Freezing one spin at a time: a lower bound for 4-pyrone in the Hubbard model

The molecule is C₅H₄O₂, with the SMILES O=C1C=COC=C1. Its seven heavy atoms, numbered in that order, have one π orbital each, and the seven bonds are 1–2–…–7 and 2–7. The Hamiltonian is H = −t Σ hᵢⱼ + Σ εᵢnᵢ + U Σ nᵢ↑nᵢ↓, where hᵢⱼ = Σσ (c†ᵢσ cⱼσ + h.c.) hops along a bond. Here t = 1 and U = 6, so energies are in units of t. The site energy εᵢ is −1 on oxygen 1, −5 on oxygen 5, and 0 elsewhere.

We bound E₀, the lowest energy of this finite lattice model with eight π electrons, from below using only 7×7 matrices.

Bounds are rounded outwards (lower ones down, upper ones up), unless marked “about”. Gaps and percentages come from the printed numbers.

The Hückel levels are −5.386, −2.084, −1, −0.901, 0.468, 1 and 1.903, so eight free electrons close a shell below a gap of 1.369. Minimizing the one-body part and the interaction separately gives about −12.74. From above, the best determinant found, which breaks spin symmetry with |n↑ − n↓| up to 0.94, gives −7.004 and a Lanczos vector of spin 0 over 1225 determinants gives E₀ ≤ −7.667, a correlation energy of 0.663.

Every multiplet has a state with four electrons of each spin. Write H = H↑ + H↓, where H↑ has the up spins' one-body terms and half of the interaction. The down electrons don't move in H↑ (a Falicov–Kimball model), so its minimum is found by freezing them on four atoms, raising those by 3, and filling the lowest four levels. H↓ has the same minimum. There are 35 patterns, in 21 symmetry classes, and all were bounded in interval arithmetic in <0.01 s. These are the lowest eight and the highest two. A bond is cut if just one of its ends holds a frozen electron.

frozen on | equivalent patterns | bonds cut | moving electrons there | energy ≥
{2, 3, 4, 6} | 2 | 5 | 1.18 | −5.2807
{2, 3, 4, 7} | 2 | 3 | 1.14 | −5.1550
{3, 4, 6, 7} | 1 | 4 | 1.22 | −4.8858
{1, 2, 4, 6} | 1 | 6 | 1.25 | −4.7880
{1, 2, 3, 6} | 2 | 4 | 1.22 | −4.6630
{2, 4, 5, 6} | 1 | 5 | 1.28 | −4.6251
{1, 2, 3, 7} | 1 | 2 | 1.17 | −4.5664
{2, 3, 5, 6} | 2 | 5 | 1.30 | −4.3271
{1, 3, 4, 5} | 2 | 3 | 1.27 | −2.9608
{1, 2, 3, 5} | 2 | 4 | 1.44 | −2.8230

With {2, 3, 4, 6} frozen, the filled levels are −5.247, −1.316, −0.469 and 1.751, and the next is 3.240. Before rounding, the filled levels add up to the table's first energy, so E₀ ≥ 2×(−5.2807) = −10.5614. That closes 43% of the distance from −12.74 to the upper bound and leaves 437% of the correlation energy.

Nothing yet makes the frozen and the moving electrons share one density, as the two spins do at Sᶻ = 0 in any multiplet. Adding Σ wᵢ(nᵢ↑ − nᵢ↓) to H↑ and subtracting it from H↓ leaves H unchanged, and keeps the halves mirror images. A moving electron now pays wᵢ and a frozen one −wᵢ. The table gives mean densities per spin and atom for the pattern above, each rounded on its own, and tuned values of w, with w₁ = 0.

equivalent atoms | frozen | moving | trial state | w
1 | 0 | 0.97 | 0.52 | 0
2 | 1 | 0.25 | 0.49 | −0.63
3, 7 | 1/2 | 0.70 | 0.50 | −0.39
4, 6 | 1 | 0.20 | 0.51 | −0.42
5 | 0 | 0.98 | 0.96 | 0.28

lowest patterns now | bonds cut | filled levels' sum ≥ | Σw over the pattern | energy ≥
{1, 3, 5, 7} | 7 | −4.5548 | −0.5 | −4.0548
{1, 2, 3, 7} | 2 | −5.4606 | −1.41 | −4.0506
{1, 3, 4, 7} | 5 | −5.2498 | −1.2 | −4.0498
{1, 3, 5, 6} | 5 | −4.5740 | −0.53 | −4.0440
{2, 4, 5, 6} | 5 | −5.2289 | −1.19 | −4.0389
{2, 3, 4, 6} | 5 | −5.8891 | −1.86 | −4.0291

So E₀ ≥ 2×(−4.0548) = −8.1096, and the gap shrinks by 85%, to 67% of the correlation energy. For other electron numbers N the same steps give:

U | N | a lowest pattern at w = 0 | bonds cut | E₀ ≥ | with tuned w | E₀ ≤ (determinant)
6 | 6 | {3, 4, 6} | 4 | −15.516 | −11.170 | −9.640
6 | 10 | {2, 3, 4, 6, 7} | 3 | 0.348 | 1.733 | 3.073